Order of two Bloch levels at Γ in a hexagonal lattice with plane group p6

A particle in the infinite continuum has H = −∇² + V, with

V = 0.8 C₁ − 0.5 C₂
C₁ = cos x + cos y + cos(x − y)
C₂ = cos(3x − y) + cos(2x − 3y) + cos(x + 2y)

The coordinates are the phases bᵢ·r of the cell's reciprocal basis, so ∇² = ∂x² + ∂x∂y + ∂y², with energies in units of ħ²b₁²/2m. Reciprocal vectors G = (h, j) have integer entries, and |G|² = h² + hj + j².

At Bloch vector k = (0, 0), sector A is odd under (x, y) → (y, −x + y). Sector B is even under (y, −x + y). Bound their lowest levels, E_A and E_B, and Δ = E_B − E_A.

Bounds are rounded outwards (lower ones down, upper ones up). Percentages, and bounds on Δ for this V, come from the printed numbers.

Term by term V ≥ −(0.8×3 + 0.5×3) = −3.9, and subdividing the cell proves V ≥ v = −2.

Sector A has symmetrized waves of kinetic energy 1, 3, 4, …, of which eleven are needed.

function | kinetic energy t | mean square
f₁ = sin x − sin y − sin(x − y) | 1 | 3/2
f₂ = sin(2x − y) − sin(x − 2y) − sin(x + y) | 3 | 3/2
f₃ = sin 2x − sin 2y − sin(2x − 2y) | 4 | 3/2
f₄ = sin(3x − y) − sin(2x − 3y) − sin(x + 2y) | 7 | 3/2
f₅ = sin(3x − 2y) − sin(2x + y) − sin(x − 3y) | 7 | 3/2
f₆ = sin 3x − sin 3y − sin(3x − 3y) | 9 | 3/2
f₇ = sin(4x − 2y) − sin(2x − 4y) − sin(2x + 2y) | 12 | 3/2
f₈ = sin(4x − y) − sin(3x − 4y) − sin(x + 3y) | 13 | 3/2
f₉ = sin(4x − 3y) − sin(3x + y) − sin(x − 4y) | 13 | 3/2
f₁₀ = sin 4x − sin 4y − sin(4x − 4y) | 16 | 3/2
f₁₁ = sin(5x − 2y) − sin(3x − 5y) − sin(2x + 3y) | 19 | 3/2

C₁f₁ = −f₁ + (1/2) f₃
C₂f₁ = −(1/2) f₂ + (1/2) f₃ + (1/2) f₅ − (1/2) f₆ − (1/2) f₇ + (1/2) f₈
Vf₁ = −0.8 f₁ + 0.25 f₂ + 0.15 f₃ − 0.25 f₅ + 0.25 f₆ + 0.25 f₇ − 0.25 f₈
C₁f₂ = (1/2) f₄ + (1/2) f₅
C₂f₂ = −(1/2) f₁ − (1/2) f₃ − (1/2) f₅ − (1/2) f₉ − (1/2) f₁₀ + (1/2) f₁₁
Vf₂ = 0.25 f₁ + 0.25 f₃ + 0.4 f₄ + 0.65 f₅ + 0.25 f₉ + 0.25 f₁₀ − 0.25 f₁₁

So f₁ has energy θ = 1 − 0.8 = 0.2, and squared couplings (after normalization) w₂ = 0.25² = 0.0625, w₃ = 0.15² = 0.0225, w₅ = 0.25² = 0.0625, w₆ = 0.25² = 0.0625, w₇ = 0.25² = 0.0625 and w₈ = 0.25² = 0.0625. Orthogonal to f₁ and f₂, H ≥ t + v ≥ 4 − 2 = 2. So E = 0.128 is a lower bound if the Schur complement of H − E on f₁ and f₂ is nonnegative. Each other function lowers that by at most the product of its couplings over t + v − E, which leaves 3/2 × [[a, b], [b, c]], with
a = 0.072 − 0.0225/1.872 − 0.0625/4.872 − 0.0625/6.872 − 0.0625/9.872 − 0.0625/10.872 ≥ 0.0259
c = 2.872 − 0.0625/1.872 − 0.5825/4.872 − 0.0625/10.872 − 0.0625/13.872 − 0.0625/16.872 ≥ 2.705
|b| = |0.25 − 0.0375/1.872 + 0.1625/4.872| ≤ 0.2634
As a > 0 and ac ≥ b², E_A ≥ 0.128. From above, f₁ + u f₂ has energy (0.2 + 0.5 u + 3 u²)/(1 + u²), and u = −0.089 gives E_A ≤ 0.178.

Sector B starts at t = 0, 1, 3, …, of which nine are needed.

function | t | mean square
g₁ = 1 | 0 | 1
g₂ = cos x + cos y + cos(x − y) | 1 | 3/2
g₃ = cos(2x − y) + cos(x − 2y) + cos(x + y) | 3 | 3/2
g₄ = cos 2x + cos 2y + cos(2x − 2y) | 4 | 3/2
g₅ = cos(3x − y) + cos(2x − 3y) + cos(x + 2y) | 7 | 3/2
g₆ = cos(3x − 2y) + cos(2x + y) + cos(x − 3y) | 7 | 3/2
g₇ = cos 3x + cos 3y + cos(3x − 3y) | 9 | 3/2
g₈ = cos(4x − 2y) + cos(2x − 4y) + cos(2x + 2y) | 12 | 3/2
g₉ = cos(4x − y) + cos(3x − 4y) + cos(x + 3y) | 13 | 3/2

C₁g₁ = g₂
C₂g₁ = g₅
Vg₁ = 0.8 g₂ − 0.5 g₅
C₁g₂ = (3/2) g₁ + g₂ + g₃ + (1/2) g₄
C₂g₂ = (1/2) g₃ + (1/2) g₄ + (1/2) g₆ + (1/2) g₇ + (1/2) g₈ + (1/2) g₉
Vg₂ = 1.2 g₁ + 0.8 g₂ + 0.55 g₃ + 0.15 g₄ − 0.25 g₆ − 0.25 g₇ − 0.25 g₈ − 0.25 g₉

Here θ = 0, and w₂ = 0.8²×(3/2) = 0.96 and w₅ = 0.5²×(3/2) = 0.375. Keeping g₁ and g₂, with E = −0.53 below 3 − 2:
a = 0.53 − 0.375/5.53 ≥ 0.462
c = 3.495 − 0.45375/1.53 − 0.03375/2.53 − 0.09375/5.53 − 0.09375/7.53 − 0.09375/10.53 − 0.09375/11.53 ≥ 3.138
b = 1.2
As a > 0 and ac ≥ b², E_B ≥ −0.53. From above, g₁ + u g₂ has energy (2.4 u + 2.7 u²)/(1 + 1.5 u²), and u = −0.36 gives E_B ≤ −0.43.

So far −0.708 ≤ Δ ≤ −0.558, which already puts B lower. Now let P project on a sector's n functions of least kinetic energy, listed above or not. Ritz's upper bound ignores the rest. Schur's lower bound keeps the couplings to them, but lowers V to −2 among them. Aronszajn's lowers W = V + 2 ≥ 0 to WP(PWP)⁻¹PW, and also bounds the second level, which Temple's inequality needs.

sector | n | Ritz (upper) | Schur | Aronszajn | Temple | (upper − best lower)/splitting | time
A | 1 | 0.20 | 0.08 | 0.09 | −0.17 | 17% | 4 ms
A | 3 | 0.174 | 0.134 | 0.138 | 0.070 | 5.7% | 3 ms
A | 7 | 0.1489 | 0.1415 | 0.1419 | 0.1188 | 1.1% | 4 ms
A | 16 | 0.142700 | 0.142685 | 0.142685 | 0.142553 | 0.0024% | 5 ms
A | 37 | 0.14268608 | 0.14268607 | 0.14268607 | 0.14268606 | 1.6×10⁻⁶% | 5 ms
B | 1 | 0.00 | −1.62 | −1.28 | −2.04 | 201% | 3 ms
B | 3 | −0.445 | −0.503 | −0.500 | −0.591 | 8.7% | 4 ms
B | 7 | −0.4900 | −0.4934 | −0.4933 | −0.5055 | 0.52% | 4 ms
B | 16 | −0.492843 | −0.492864 | −0.492863 | −0.493063 | 0.0031% | 4 ms
B | 36 | −0.49286192 | −0.49286193 | −0.49286193 | −0.49286196 | 1.6×10⁻⁶% | 4 ms

Hence −0.63554801 ≤ Δ ≤ −0.63554799, and B is lower. Among all the levels at this k (uncertified), E_A is band 2 and E_B is band 1.

First-order perturbation theory gives Δ = −0.2. Second order gives 0.2 − 0.0625/2 − 0.0225/3 − 0.0625/6 − 0.0625/8 − 0.0625/11 − 0.0625/12 ≈ 0.132 for A, which is provably too low, by about 1.7% of |Δ|. For B it gives 0 − 0.96/1 − 0.375/7 ≈ −1.014, which is provably too low, by about 82% of |Δ|.

By Hellmann–Feynman, ⟨C⟩ is a level's slope in that term's amplitude. Every term has mean 0 in g₁. The means in the converged states are uncertified, and the last column is proved.

term | mean in f₁ | in state A | in state B | Δ without the term
C₁ | −1 | −1.01 | −0.79 | [−0.967, −0.966]
C₂ | 0 | 0.19 | 0.18 | [−0.623, −0.622]